Two protons and two neutrons in the 0g9/2 shell with an attraction in J = 9 pairs alone: bounds on the lowest I = 12, T = 0 level

Two protons and two neutrons occupy one j = 9/2 orbit, a finite basis of 20 states. In MeV,
H = −n₉,
where n_J counts the pairs of angular momentum J = 0, …, 9 (isospin 1 for even J, 0 for odd). The lowest level thus has as many J = 9 pairs as its quantum numbers permit. Bound E, the lowest of the three levels with total spin I = 12 and isospin T = 0.

Bounds are rounded outwards (lower ones down, upper ones up). Gaps and percentages come from the printed numbers.

⟨H⟩ depends only on the mean n_J ≥ 0, so minimizing it under any conditions that every state obeys bounds E from below. There are 4·3/2 = 6 pairs, so E ≥ 6·(−1) = −6. Written as a sum over pairs, T² fixes Y = n₀ + n₂ + n₄ + n₆ + n₈ at T(T + 1)/2 + 3·4·2/8 = 3. Likewise I² fixes X = 2 n₁ + 6 n₂ + 12 n₃ + 20 n₄ + 30 n₅ + 42 n₆ + 56 n₇ + 72 n₈ + 90 n₉ at I(I + 1) + 4·2·j(j + 1) = 156 + 198 = 354. These sum rules give −3.00, at n₄ = 21/11, n₆ = 12/11 and n₉ = 3.

The square of the rank-k multipole operator (k = 2, …, 9) can't be negative. Recoupled into pairs, it is G_k = 4 + 2 Σ R_k(J) n_J ≥ 0, with R_k(J) = −10(−1)^J{9/2 9/2 J; 9/2 9/2 k} (a 6j symbol). The isovector one (k ≥ 1) is G′_k = 12 + 2 (Σ_(J even) − 3 Σ_(J odd)) R_k(J) n_J ≥ 0. The SO(5) quasi-spin Casimir gives n₀ = [(4 − v)(22 − v)/4 + t(t + 1)]/10 at seniority v and reduced isospin t. State counting allows (v, t) = (4, 0), so n₀ = 0.

Of these 18 inequalities the minimum violates one. Each step imposes the violated one that raises the bound most.
1. G′₁ = 12 − (198 n₀ − 570 n₁ + 174 n₂ − 450 n₃ + 118 n₄ − 234 n₅ + 30 n₆ + 78 n₇ − 90 n₈ + 486 n₉)/99 is −16/3 there. Imposing G′₁ ≥ 0 gives E ≥ −2.63, at n₀ = 11/8, n₁ = 3/8, n₈ = 13/8 and n₉ = 21/8.
2. Imposing n₀ ≤ 0 gains nothing, but moves the minimum to n₁ = 3/8, n₂ = 3/2, n₈ = 3/2 and n₉ = 21/8.
Now all 18 hold. The linear program's multipliers give a certificate, in which no term after the first is negative in this sector. Using Σ n_J = 6,
H = −21/8 + (5/44) n₃ + (7/22) n₅ + (27/44) n₇ + (9/128) G′₁ + (95/176) (Y − 3) − (1/352) (X − 354) ≥ −21/8.
Leaving out one group at a time, the linear program falls to −3.00 without the G′_k, and can spare seniority, the even-rank G_k or the odd-rank G_k.

Trial states in this sector bound E from above. One of greatest G₂, with n_J ≈ 0, 0, 0, 0.52, 0.71, 0.13, 0.93, 0.55, 1.36, 1.80, gives E ≤ −1.80. The best I = 12, T = 0 vector in 14 determinants (20 ms), with n_J ≈ 0, 0, 0, 0.09, 0.52, 0.41, 1.92, 0.45, 0.56, 2.05, gives E ≤ −2.04. The best vector's excess of 0.59 MeV over −2.63 comes from the certificate's terms (multiplier times value in the unrounded state), led by (27/44)·0.448 for n₇ (47%), (9/128)·2.31 for G′₁ (28%) and (7/22)·0.411 for n₅ (22%).

For O of the form a†a†a† (T1) or a†a†a (T2), the three-body terms of O†O + OO† ≥ 0 cancel, which leaves 49 matrix conditions on the n_J, of size ≤ 10. Step 2 violates five, above all T2 at rank 7/2 and isospin 3/2. That one implies 25 n₀ + 63 n₁ + 23 n₂ + 72 n₃ + 22 n₄ + 65 n₅ + 27 n₆ + 46 n₇ + 49 n₈ − 66 n₉ ≥ 0, where step 2 has −42, and this cut alone gives −2.39. With all 49, a minimum (uncertified) has n_J ≈ 0, 0.22, 1.26, 0.27, 0.00, 0.09, 0.00, 0.10, 1.74, 2.33.
conditions | E ≥ | gap | time
sum rules | −3.00 | 96% | <1 ms
linear program | −2.63 | 59% | 2 ms
+ T1 | −2.63 | 59% | 40 ms
+ T2 | −2.33 | 29% | 0.1 s
Gaps to the upper bound are shares of the 1.00 MeV of binding below −1.04, the mean energy of all T = 0 states. So −2.33 ≤ E ≤ −2.04 MeV, with the lower bound from the T2 row, whose own certificate isn't printed.

Adding ⟨H⟩ ≤ −2.04 and extremizing each n_J encloses its mean in the true lowest state.
J | linear program | + T1, T2
0 | 0.00 to 0.00 | 0.00 to 0.00
1 | 0.00 to 0.96 | 0.00 to 0.80
2 | 0.00 to 1.50 | 0.00 to 1.35
3 | 0.00 to 0.96 | 0.00 to 0.96
4 | 0.00 to 1.91 | 0.00 to 1.72
5 | 0.00 to 0.96 | 0.00 to 0.96
6 | 0.00 to 3.00 | 0.00 to 2.87
7 | 0.00 to 0.96 | 0.00 to 0.77
8 | 0.00 to 2.28 | 0.13 to 2.19
9 | 2.04 to 2.63 | 2.04 to 2.33
An average state of this isospin has n₉ = 57/55, so the lowest one has at least 1.9 times as many J = 9 pairs.